The band edge of a layered potential

(a) A particle on the line has H = −d²/dx² + V (ħ²/2m = 1). V is periodic, and each period has layers of widths w = (1/4, 1, 1/4, 1/2) and heights h = (0, 16, 0, 4). Enclose the bottom E₀ of the spectrum.
(b) As in (a), with h = (0, 16, 8, 4).

Bounds are rounded outwards (lower ones down, upper ones up), the free gap is rounded down, and the rank-one test's sum is rounded up. Percentages come from the rounded numbers as printed.

(a) The bottom belongs to a periodic function, and H ≥ V + W′ − W² for any W. The mean of V is μ = (16 + 2)/2 = 9, an upper bound. With W′ = μ − V, W passes the interfaces at 0, 9/4, −19/4, −5/2, 0 plus a constant, so centring it gives E₀ ≥ 9 − (7/2)² = −13/4 = −3.25, no better than min V.

On one period −d²/dx² ≥ Δ(1 − |1⟩⟨1|), with Δ ≤ 4π²/(Σw)², the free gap, and |1⟩ the normalized constant. By Cauchy–Schwarz, H ≥ E if E < Δ and Σw/(h + Δ − E) ≤ Σw/Δ. Here π² > 19/2 = Δ, and E = 9/2 passes the rank-one test: 1/20 + 1/21 + 1/20 + 1/18 ≤ 0.2032 ≤ 4/19. So E₀ ≥ 9/2 = 4.5.

For an upper bound let g be periodic with mean zero and g″ = V − μ, so that ∫Vg = −∫g′². At depth t in each layer, the first-order correction is
  g = 5/8 − 5t/4 − 9t²/2: ∫g′² = 97/64, ∫g² = 1309/30720
  g = 1/32 − 7t/2 + 7t²/2: ∫g′² = 49/12, ∫g² = 1909/5120
  g = 1/32 + 7t/2 − 9t²/2: ∫g′² = 97/64, ∫g² = 1309/30720
  g = 5/8 + 5t/4 − 5t²/2: ∫g′² = 25/96, ∫g² = 205/768
In all ∫g′² = 59/8, ∫g² = 29/40 and ∫(V − μ)g² = 61/120. So 1 + (2/3)g gives E₀ ≤ 9 + (−59/9 + 61/270)/(2 + 29/90) = 3934/627 < 6.275.

So 4.500 ≤ E₀ ≤ 6.275, a gap of 64% of the depth below V's mean (2.77). Numerically (uncertified) E₀ ≈ 6.2278. On the same scale the lower bounds −3.250 and 4.500 miss it by 342% and 62%, and the upper bounds 9.000 and 6.275 by 100% and 1.7%.

(b) The mean of V is μ = (16 + 2 + 2)/2 = 10, an upper bound. With W′ = μ − V, W passes the interfaces at 0, 5/2, −7/2, −3, 0 plus a constant, so centring it gives E₀ ≥ 10 − 3² = 1.

Here π² > 19/2 = Δ, and E = 17/3 passes the rank-one test: 3/46 + 6/119 + 3/142 + 3/47 ≤ 0.2006 ≤ 4/19. So E₀ ≥ 17/3 > 5.66.

At depth t in each layer, the first-order correction is
  g = 23/32 − 7t/8 − 5t²: ∫g′² = 967/768, ∫g² = 143/2048
  g = 3/16 − 27t/8 + 3t²: ∫g′² = 201/64, ∫g² = 399/1280
  g = −3/16 + 21t/8 − t²: ∫g′² = 1087/768, ∫g² = 7/640
  g = 13/32 + 17t/8 − 3t²: ∫g′² = 73/128, ∫g² = 7433/30720
In all ∫g′² = 613/96, ∫g² = 1949/3072 and ∫(V − μ)g² = −193/640. So 1 + (3/4)g gives E₀ ≤ 10 + (−3065/512 − 1737/10240)/(2 + 5847/16384) < 7.39.

So 5.66 ≤ E₀ ≤ 7.39, a gap of 65% of the depth below V's mean (2.68). Numerically (uncertified) E₀ ≈ 7.318. On the same scale the lower bounds 1.00 and 5.66 miss it by 236% and 62%, and the upper bounds 10.00 and 7.39 by 100% and 2.7%.